Combining N-representability conditions on a budget: 12 electrons in 9 orbitals of the molecule C=C(N)NN

The molecule C₂H₇N₃ (SMILES C=C(N)NN, with its heavy atoms numbered from the left). Bond lengths in Å: C1–C2 1.33; N4–N5 1.42. We keep 12 electrons in 9 localized RHF/6-31G orbitals, and freeze the other 28. Filled in the mean field: 1 = σ(C1–C2), 2 = σ(N4–N5), 3 = sp(N4), 4 = sp(N5), 5 = sp(N3), 6 = π(C1–C2). Empty: 7 = π*(C1–C2), 8 = σ*(N4–N5), 9 = σ*(C1–C2).

H = Σ h_pq E_pq + ½ Σ (pq|rs)(E_pq E_rs − δ_qr E_ps), where E_pq = a_p†a_q + b_p†b_q, and a and b annihilate up and down electrons. Our bounds are for this finite model, defined by these rounded integrals, with h_pq = h_qp, (pq|rs) = (qp|rs) = (rs|pq) and all others zero. Repulsion integrals under 12 were replaced by their mean field. All energies are in millihartree.
h11 = −4495, h22 = −4868, h33 = −4216, h44 = −3780, h55 = −3397, h66 = −3538, h77 = −3490, h88 = −3970, h99 = −3180, h12 = 32, h13 = 15, h14 = −5, h15 = 16, h18 = −18, h19 = 225, h23 = −118, h24 = −129, h25 = −4, h26 = −6, h27 = 31, h28 = −152, h29 = −5, h34 = −1, h35 = 22, h36 = −78, h37 = −98, h38 = −98, h45 = 14, h46 = −9, h47 = −14, h48 = 117, h49 = −13, h56 = 77, h57 = −82, h67 = 383, h68 = 30, h78 = −46, h79 = −2, h89 = −49
(11|11) = 760, (11|22) = 229, (11|33) = 274, (11|44) = 168, (11|55) = 270, (11|66) = 515, (11|77) = 507, (11|88) = 231, (11|99) = 683, (22|22) = 734, (22|33) = 507, (22|44) = 500, (22|55) = 213, (22|66) = 212, (22|77) = 258, (22|88) = 695, (22|99) = 232, (33|33) = 688, (33|44) = 296, (33|55) = 212, (33|66) = 250, (33|77) = 306, (33|88) = 514, (33|99) = 273, (44|44) = 729, (44|55) = 178, (44|66) = 160, (44|77) = 182, (44|88) = 528, (44|99) = 169, (55|55) = 677, (55|66) = 248, (55|77) = 303, (55|88) = 207, (55|99) = 271, (66|66) = 459, (66|77) = 446, (66|88) = 212, (66|99) = 500, (77|77) = 485, (77|88) = 257, (77|99) = 511, (88|88) = 710, (88|99) = 232, (99|99) = 669
(16|16) = 64, (17|17) = 25, (19|19) = 145, (23|23) = 33, (24|24) = 30, (28|28) = 191, (37|37) = 33, (38|38) = 29, (48|48) = 34, (57|57) = 31, (67|67) = 126, (69|69) = 28, (79|79) = 39
(11|18) = 23, (11|19) = −15, (11|27) = 12, (11|28) = 38, (11|29) = 12, (11|37) = −45, (11|57) = 44, (11|67) = −18, (11|68) = 16, (22|18) = −15, (22|19) = −31, (22|23) = 16, (22|24) = 14, (22|27) = −25, (22|28) = 12, (22|29) = −19, (22|37) = 63, (22|38) = 25, (22|48) = −34, (22|67) = −47, (22|68) = −19, (33|19) = −36, (33|23) = 30, (33|28) = 139, (33|37) = 95, (33|38) = 17, (33|48) = −23, (33|57) = 16, (33|67) = −55, (44|19) = −17, (44|24) = 32, (44|26) = 12, (44|27) = −14, (44|28) = −137, (44|37) = 26, (44|38) = 16, (44|47) = 14, (44|48) = −14, (44|49) = 13, (44|67) = −27, (44|68) = −18, (55|19) = −36, (55|37) = −16, (55|57) = −92, (55|67) = −54, (66|18) = 12, (66|19) = 15, (66|28) = 31, (66|37) = −39, (66|57) = 39, (66|67) = 18, (66|68) = 13, (77|19) = −34, (77|28) = 44, (77|37) = −34, (77|57) = 34, (77|67) = −40, (88|18) = −15, (88|19) = −30, (88|23) = 12, (88|27) = −24, (88|29) = −18, (88|37) = 66, (88|38) = 20, (88|48) = −27, (88|67) = −45, (88|68) = −20, (99|18) = 20, (99|27) = 12, (99|28) = 38, (99|37) = −45, (99|57) = 45, (99|68) = 15
(16|79) = 45, (17|69) = 24, (19|36) = −20, (19|56) = 19, (19|67) = 103, (23|38) = 28, (24|28) = −13, (24|48) = −27, (28|37) = 27, (28|78) = −12, (36|67) = −25, (56|67) = 25

What is the best lower bound on the energy E of the lowest singlet that we can find, if the conditions that we add to P, Q and G may cost 3000 in all? The variational 2-RDM (two-electron reduced density matrix) lower bound, or bootstrap, is a semidefinite program. Its unknowns are the one- and two-body moments (expectation values), and it minimizes ⟨H⟩ under conditions that the true state meets. The moments that it finds, the minimizer, need not be those of any state. They can be taken real, and averaged over spin rotations. We start with the sum rules ⟨N⟩ = 12, ⟨E_pq N⟩ = 12⟨E_pq⟩ and ⟨S²⟩ = 0, and with ⟨O†O⟩ ≥ 0 for every O that removes two electrons (the P condition), adds two (Q) or moves one (G).

For orbital 1, say, α1 = a1†a1, β1 = b1†b1, α1′ = 1 − α1, n1 = E11, m1 = 2 − n1, S1 is its spin, and s1 and d1 project on single and double occupation. A configuration lists the number of electrons in each orbital. The upper bound comes from a truncated configuration-interaction (CI) trial state, here multireference CISD (up to two electrons moved from 222222000, 222220200 or 202222020), at −27934.683. Its main configurations, with their weights rounded down, are 222222000 94.9%, 222220200 2.4%, 202222020 0.94%, 122221101 0.75%, 022222002 0.25%, 222221100 0.14%. We build several such states with the help of full CI, which is affordable here, and pick one with a small error. Full CI also guides the search, by showing how much is left to gain. Numbers are computed in floating point unless they are called proved. Proved bounds are rounded outwards. Unproved energies and gains can be off by 1 in their last digit, as we round them so that they add up. Working uses the printed numbers, an expectation value given without working uses the unrounded moments, and a 0 may be a small number rounded.

P, Q and G give −27937.747, which leaves a gap of 3.064. We show a few of the moments, rounded, in units of 10⁻⁵. We mostly pick ones that differ a lot from the trial state's, or that a test below depends on.
moment | meaning | trial state | minimizer
d9 | σ*(C1–C2) doubly occupied | 295 | 380
m1n7 | holes in σ(C1–C2) times electrons in π*(C1–C2) | 917 | 1401
m1n8 | holes in σ(C1–C2) times electrons in σ*(N4–N5) | 29 | 1292
n7n8 | electrons in π*(C1–C2) times electrons in σ*(N4–N5) | 226 | 1984
S6·S9 | spin correlation of π(C1–C2) and σ*(C1–C2) | 183 | 246
S7·S9 | spin correlation of π*(C1–C2) and σ*(C1–C2) | −316 | −433
E71E96 | electrons from σ(C1–C2) to π*(C1–C2) and from π(C1–C2) to σ*(C1–C2) | 1608 | 920
Against the trial state, the minimizer changes the terms of H that move no electrons by +5.51. Among the others, it saves most on moving two electrons from σ(C1–C2) and π(C1–C2) to π*(C1–C2) and σ*(C1–C2) (−1.55), then a pair from σ(C1–C2) to σ*(C1–C2) (−1.37), then a pair from sp(N4) to π*(C1–C2) (−0.99).
With K = n7 + n8 + n9 electrons excited, ⟨K(K − 1)⟩/⟨K⟩ would be 1 for double excitations alone. It is 1.03 in the trial state and 1.60 in the minimizer, whose excitations come in larger bunches.

Erdahl's T1 condition is ⟨O†O + OO†⟩ ≥ 0 for any sum O of products of three annihilators. The three-body terms cancel. T2 is like T1, but for products of a creator followed by two annihilators. The negative eigenvalues of the whole T1 matrix, over spin orbitals, add up to −6063 in those units, with most weight on products of the orbitals 169 (13%), 179 (11%), 679 (9%) and 189 (5%). Those of T2 add up to −36733, led by 6†17 (3%), 6†67 (2%), 7†19 (2%) and 7†67 (2%).

To find the numbered tests, we scan thousands of simple inequalities at the minimizer, and pick a few that it breaks, favouring short ones with a large estimated gain.

(1) The spin of σ*(C1–C2) can't pair fully with σ(C1–C2) and π*(C1–C2) at once. They have spin j ≤ 1, and its product with a spin ½ is at least −(j + 1)/2. So S9·(S1 + S7) ≥ −s9.
⟨s9 + S1·S9 + S7·S9⟩ = 708 + (−470) + (−433) = −195, which is impossible. The trial state gives 13.6.

(2) The spin of π(C1–C2) can couple to σ*(C1–C2) only while that holds one electron, and S6·S9 is −¾ in a singlet and ¼ in a triplet. So S6·S9 ≤ ¼ s9.
⟨¼ s9 − S6·S9⟩ = ¼(708) − 246 = −69, which is impossible. The trial state gives 13.1.

(3) X = α7 + α9 − α1′ takes integer values, so X(X − 1) ≥ 0.
⟨½X(X − 1)⟩ = ⟨α1′ − α1′α7 − α1′α9 + α7α9⟩ = 755 − 265 − 705 + 153 = −62, which is impossible. The trial state gives 0.8.

(4) This tests the spins and occupations of σ(C1–C2), π*(C1–C2) and σ*(C1–C2) with the T2 operators u = b9†a7a9, v = b1†a1a7 and w = b6†a1a9, writing (u,v) for ⟨u†v + vu†⟩.
(u,u) = ⟨α7α9β9′ + α7′α9′β9⟩ = ⟨β9 + α7α9 − α7β9 − α9β9⟩ = 733 + 153 − 442 − 380 = 64
(v,v) = ⟨α1β1′α7 + α1′β1α7′⟩ = ⟨α1′ − α1′β1′ − α1′α7 + β1′α7⟩ = 755 − 365 − 265 + 436 = 561
(w,w) = ⟨α1β6′α9 + α1′β6α9′⟩ = ⟨α1′ − α1′β6′ − α1′α9 + β6′α9⟩ = 755 − 456 − 705 + 408 = 2
(u,v) = ⟨a1†b9†b1a9⟩ = 313
(u,w) = ⟨−a1†b9†b6a7⟩ = 121
(v,w) = ⟨−a9†b1†b6a7⟩ = 184
For O = 2u − v − w, (O,O) = 4(64) + 561 + 2 − 4(313) − 4(121) + 2(184) = −549, which is impossible. The trial state gives 21.1.

Braces limit O to some orbitals. Three sets in braces give the orbitals for each of O's three factors. Doublet or quartet limits O to that spin. We can ask that a few orbitals have a positive reduced density matrix, with only the electron numbers and spins that the other orbitals can complete. Its higher moments are new unknowns, shared with any other condition on those orbitals.
A condition's cost is its number of Lagrange multipliers: one for an equation or inequality, and r(r + 1)/2 for each spin block with r rows, which makes 10044 for P, Q and G. Its least eigenvalue is that of its matrix at the current minimizer, in the moments' units, with a row for each distinct product of operators. Its gain is the rise in the bound when we add it and solve again. A density matrix has a row for each allowed state. Higher moments are chosen to make the least eigenvalue as large as possible, even where kept conditions share them.
These are the candidates, each tried on its own. Some come from the tests. The others are of types drawn at random, with any orbitals picked from many choices for a large estimated gain, at this minimizer or at the one with another candidate added.
condition | cost | least eigenvalue | gain
(a) (2) for every choice of orbitals | 72 | – | 0.061
(b) T2 on {1,6,9}†{1,7}{1,9} | 276 | −109 | 0.510
(c) T1 on {1,9}{3,6,9}{1,3,6,7} | 480 | −184 | 0.797
(d) quartet T2 on {1,7}†{1,2,7,8}{2,4,6,7,8,9} | 666 | −137 | 0.298
(e) T1 on {3,5,6,7,9} | 875 | −109 | 0.089
(f) density matrix of {1,6,7,9} | 902 | −6.7 | 1.221
(g) density matrices of {1,6,7,9} and {3,4,6,7} | 1804 | −6.7 | 1.357
(h) T2 on {1,6,7,8,9}†{1,6}{1,7,9} | 1865 | −279 | 0.905

Do the gains add? We try some pairs.
conditions | cost | sum of their gains | gain together
(a) and (c) | 552 | 0.858 | 0.797
(a) and (e) | 947 | 0.150 | 0.139
(a) and (f) | 974 | 1.282 | 1.225
(a) and (h) | 1937 | 0.966 | 0.907
(b) and (c) | 756 | 1.307 | 0.882
(b) and (d) | 942 | 0.808 | 0.665
(b) and (f) | 1178 | 1.731 | 1.221
(b) and (h) | 2141 | 1.415 | 0.906
(e) and (g) | 2679 | 1.446 | 1.452
(e) and (h) | 2740 | 0.994 | 0.959
(f) and (g) | 2706 | 2.578 | 1.357
(g) and (h) | 3669 | 2.262 | 1.446
Of these pairs, (f) and (g) overlap most, by 1.221. (e) and (g) help each other most, by 0.006.

These are all the combinations that fit the budget and leave no room for another candidate.
conditions | cost | sum of their gains | gain together
(a), (b), (c), (d) and (e) | 2369 | 1.755 | 1.035
(a), (b), (c), (d) and (f) | 2396 | 2.887 | 1.338
(a), (b), (c), (e) and (f) | 2605 | 2.678 | 1.338
(a), (b), (c) and (g) | 2632 | 2.725 | 1.370
(a), (b), (c) and (h) | 2693 | 2.273 | 1.087
(a), (b), (d), (e) and (f) | 2791 | 2.179 | 1.398
(a), (b), (d) and (g) | 2818 | 2.226 | 1.475
(a), (b), (d) and (h) | 2879 | 1.774 | 0.920
(a), (c), (d), (e) and (f) | 2995 | 2.466 | 1.415
(a), (e) and (g) | 2751 | 1.507 | 1.456
(a), (e) and (h) | 2812 | 1.055 | 0.962
(a), (f) and (g) | 2778 | 2.639 | 1.363
(a), (f) and (h) | 2839 | 2.187 | 1.311
(b), (e) and (g) | 2955 | 1.956 | 1.452
(b), (f) and (g) | 2982 | 3.088 | 1.357
(c), (d) and (g) | 2950 | 2.452 | 1.474
We keep (a), (b), (d) and (g). Adding up the separate gains would have chosen (b), (f) and (g), and lost 0.118.

The gap is now 1.589. What is still wrong with the minimizer? The unit is now 10⁻⁴.
moment | meaning | trial state | minimizer
m1n8 | holes in σ(C1–C2) times electrons in σ*(N4–N5) | 3 | 142
m1n9 | holes in σ(C1–C2) times electrons in σ*(C1–C2) | 188 | 198
n7n8 | electrons in π*(C1–C2) times electrons in σ*(N4–N5) | 23 | 175
E73² | a pair from sp(N4) to π*(C1–C2) | −396 | −568
E91E76 | electrons from σ(C1–C2) to σ*(C1–C2) and from π(C1–C2) to π*(C1–C2) | −1566 | −1604
Against the trial state, the minimizer changes the terms of H that move no electrons by +3.77. Among the others, it saves most on moving two electrons from σ(C1–C2) and π(C1–C2) to π*(C1–C2) and σ*(C1–C2) (−0.78), then a pair from sp(N4) to π*(C1–C2) (−0.57), then a pair from sp(N4) to σ*(N4–N5) (−0.51).
⟨K(K − 1)⟩/⟨K⟩ is 1.54, against 1.03 in the trial state.

The negative eigenvalues of T1 add up to −367, led by 179 (9%), 189 (9%), 679 (8%) and 169 (8%). Those of T2 add up to −2371, led by 8†28 (3%), 6†28 (2%), 7†67 (2%) and 2†28 (2%).

(5) This tests the amplitude for moving an electron from π(C1–C2) to σ*(N4–N5) with the T1 operators u = a1a6a9, v = a1a7a9 and w = a1a8a9.
(u,u) = ⟨α1α6α9 + α1′α6′α9′⟩ = ⟨α9 + α1′α6′ − α1′α9 − α6′α9⟩ = 73 + 12 − 65 − 19 = 1
(v,v) = ⟨α1α7α9 + α1′α7′α9′⟩ = ⟨α1′ − α1′α7 − α1′α9 + α7α9⟩ = 72 − 19 − 65 + 12 = 0
(w,w) = ⟨α1α8α9 + α1′α8′α9′⟩ = ⟨α1′ − α1′α8 − α1′α9 + α8α9⟩ = 72 − 38 − 65 + 31 = 0
(u,v) = ⟨−a7†a6α1′ + a7†a6α9⟩ = −2 + 2 = 0
(u,w) = ⟨−a8†a6α1′ + a8†a6α9⟩ = −6 + 0 = −6
(v,w) = ⟨−a8†a7α1′ + a8†a7α9⟩ = −4 + (−2) = −6
For O = u + v + w, (O,O) = 1 + 0 + 0 + 2(0) + 2(−6) + 2(−6) = −23, which is impossible. The trial state gives 5.7.

T2′ extends T2 by letting each of its two squares add its own single annihilators, on any of the same orbitals, to O.
Leaving out each addition in turn would lose 0.004, 0.000, 0.112 and 0.810. So T2 on {1,6,9}†{1,7}{1,9} could now be dropped. For comparison, P, Q and G would leave 1.196 with all of T1 at a cost of 32490, or 0.209 with all of T2′ at a cost of 332028.

For the conditions that we kept, the Lagrange multipliers write H as a constant plus terms with nonnegative expectation values (a sum-of-squares certificate, too long to print). Rounding them and the trial state, checking in exact arithmetic and rounding the result outwards proves −27936.273 ≤ E ≤ −27934.682.
Evaluating the certificate in the trial state shows where the remaining gap is, rounded so as to add up: 0.123 in P, 0.324 in Q, 0.866 in G, 0.002 in (2) for every choice of orbitals, 0.111 in quartet T2 on {1,7}†{1,2,7,8}{2,4,6,7,8,9} and 0.163 in the density matrices of {1,6,7,9} and {3,4,6,7}. The other condition has under 0.001. Full CI gives −27934.850, so 0.167 of the gap is the trial state's own error.